Six protons and six neutrons in the 0f7/2 shell with an attraction in J = 5 pairs alone: bounds on the lowest T = 0 level

Six protons and six neutrons occupy one j = 7/2 orbit, a finite basis of 16 states. In MeV,
H = −n₅,
where n_J counts the pairs of angular momentum J = 0, …, 7 (isospin 1 for even J, 0 for odd). The lowest level thus has as many J = 5 pairs as its quantum numbers permit. Bound E, the lowest of the 30 levels with isospin T = 0 and any total spin I.

After allowing for any numerical error, bounds are rounded outwards (lower ones down, upper ones up). Gaps and percentages come from the printed numbers.

⟨H⟩ depends only on the mean n_J ≥ 0, so minimizing it under any conditions that every state obeys bounds E from below. There are 12·11/2 = 66 pairs, so E ≥ 66·(−1) = −66. Written as a sum over pairs, T² fixes Y = n₀ + n₂ + n₄ + n₆ at T(T + 1)/2 + 3·12·10/8 = 45. These sum rules give −21.00000, at n₀ = 45 and n₅ = 21.

The square of the rank-k multipole operator (k = 1, …, 7) can't be negative. Recoupled into pairs, it is G_k = 12 + 2 Σ R_k(J) n_J ≥ 0, with R_k(J) = −8(−1)^J{7/2 7/2 J; 7/2 7/2 k} (a 6j symbol). The isovector one (k ≥ 1) is G′_k = 36 + 2 (Σ_(J even) − 3 Σ_(J odd)) R_k(J) n_J ≥ 0. The four holes form pairs too. In a channel of w = 2J + 1 (singlet) or 3(2J + 1) (triplet) states, reordering the operators counts h_J = n_J + w(1 − 2·12/16) ≥ 0 of them, so n₀ ≥ 3/2, n₁ ≥ 3/2, n₂ ≥ 15/2, n₃ ≥ 7/2, n₄ ≥ 27/2, n₅ ≥ 11/2, n₆ ≥ 39/2 and n₇ ≥ 15/2. The SO(5) quasi-spin Casimir gives n₀ = [(12 − v)(10 − v)/4 + t(t + 1)]/8 at seniority v and reduced isospin t. State counting allows (v, t) = (0, 0), (2, 1) and (4, 0), with n₀ = 15/4, 11/4 and 3/2, so n₀ ≤ 15/4.

Of these 23 inequalities the minimum violates 15. Each step imposes the violated one that raises the bound most. Only the closest runners-up are named.
1. Imposing n₇ ≥ 15/2 gives E ≥ −13.50000, at n₀ = 45, n₅ = 27/2 and n₇ = 15/2. In its place, n₃ ≥ 7/2 would give −17.50000, n₁ ≥ 3/2 would give −19.50000 and n₂ ≥ 15/2 would give no gain.
2. Imposing n₃ ≥ 7/2 gives E ≥ −10.00000, at n₀ = 45, n₃ = 7/2, n₅ = 10 and n₇ = 15/2. In its place, n₁ ≥ 3/2 would give −12.00000, n₂ ≥ 15/2 would give no gain and n₄ ≥ 27/2 would give no gain.
3. Imposing n₁ ≥ 3/2 gives E ≥ −8.50000, at n₀ = 45, n₁ = 3/2, n₃ = 7/2, n₅ = 17/2 and n₇ = 15/2. In its place, n₂ ≥ 15/2 would give no gain.
4. Imposing n₂ ≥ 15/2 gains nothing, but moves the minimum to n₀ = 75/2, n₁ = 3/2, n₂ = 15/2, n₃ = 7/2, n₅ = 17/2 and n₇ = 15/2.
5. Imposing n₄ ≥ 27/2 gains nothing, but moves the minimum to n₀ = 24, n₁ = 3/2, n₂ = 15/2, n₃ = 7/2, n₄ = 27/2, n₅ = 17/2 and n₇ = 15/2.
6. Imposing n₆ ≥ 39/2 gains nothing, but moves the minimum to n₀ = 9/2, n₁ = 3/2, n₂ = 15/2, n₃ = 7/2, n₄ = 27/2, n₅ = 17/2, n₆ = 39/2 and n₇ = 15/2.
7. G₁ = 12 − (126 n₀ + 118 n₁ + 102 n₂ + 78 n₃ + 46 n₄ + 6 n₅ − 42 n₆ − 98 n₇)/63 is −16/7 there. Imposing G₁ ≥ 0 gains nothing, but moves the minimum to n₀ = 27/10, n₁ = 3/2, n₂ = 15/2, n₃ = 7/2, n₄ = 153/10, n₅ = 17/2, n₆ = 39/2 and n₇ = 15/2.
Now all 23 hold, and n₄ ≥ 27/2 is no longer tight. The linear program's multipliers give a certificate, in which no term after the first is negative in this sector. Using Σ n_J = 66,
H = −8.5 + h₇ + h₃ + h₁ + (Y − 45) ≥ −8.5.
Leaving out one group at a time, the linear program falls to −10.40321 without the hole pairs, and can spare seniority, the G′_k, the even-rank G_k or the odd-rank G_k.

Trial states in this sector bound E from above. The one of seniority 0, with n_J ≈ 3.75, 1.75, 7.64, 4.08, 13.75, 6.42, 19.86, 8.75, gives E ≤ −6.41666. The best T = 0 vector in 72 determinants (30 ms), with n_J ≈ 2.19, 1.50, 8.44, 3.50, 14.73, 8.50, 19.64, 7.50, gives E ≤ −8.49725. The best vector's excess of 0.00275 MeV over −8.50000 comes from the certificate's terms (multiplier times value in the unrounded state), led by 1·0.00156 for h₁ (57%), 1·0.000916 for h₇ (33%) and 1·0.000271 for h₃ (10%).

For O of the form a†a†a† (T1) or a†a†a (T2), the three-body terms of O†O + OO† ≥ 0 cancel, which leaves 37 matrix conditions on the n_J, of size ≤ 8. Another minimum of the linear program violates twelve, above all T2 at rank 1/2 and isospin 1/2. With all 37, a minimum (uncertified) has n_J ≈ 1.87, 1.50, 8.61, 3.50, 14.62, 8.50, 19.90, 7.50.
conditions | E ≥ | gap | time
sum rules | −21.00000 | 601% | <1 ms
linear program | −8.50000 | 0.13% | 3 ms
+ T1 | −8.50000 | 0.13% | 30 ms
+ T2 | −8.50000 | 0.13% | 60 ms
Gaps to the upper bound are shares of the 2.08058 MeV of binding below −6.41667, the mean energy of all T = 0 states. So −8.50000 ≤ E ≤ −8.49725 MeV.

At fixed I, Σ J(J + 1) n_J is fixed too, and each spin gets its own two lower bounds and upper bound. Here are eight of them.
I | levels | linear program | + T1, T2 | E ≤
0 | 3 | −8.50 | −8.50 | −8.49
2 | 4 | −8.50 | −8.50 | −7.51
3 | 2 | −8.50 | −8.41 | −6.99
4 | 5 | −8.50 | −8.50 | −8.15
5 | 2 | −8.50 | −8.32 | −6.99
6 | 5 | −8.50 | −8.27 | −7.39
7 | 2 | −8.50 | −8.05 | −6.99
8 | 3 | −8.40 | −7.85 | −7.44
The lowest T = 0 level lies at or below −8.49. Run on all 11 possible spins, listed or not, the linear program leaves I ≤ 7 for it, the least bound among the rest being −8.40 at I = 8. Adding T1 and T2 leaves I = 0, 2 or 4, the least bound among the rest being −8.41 at I = 3.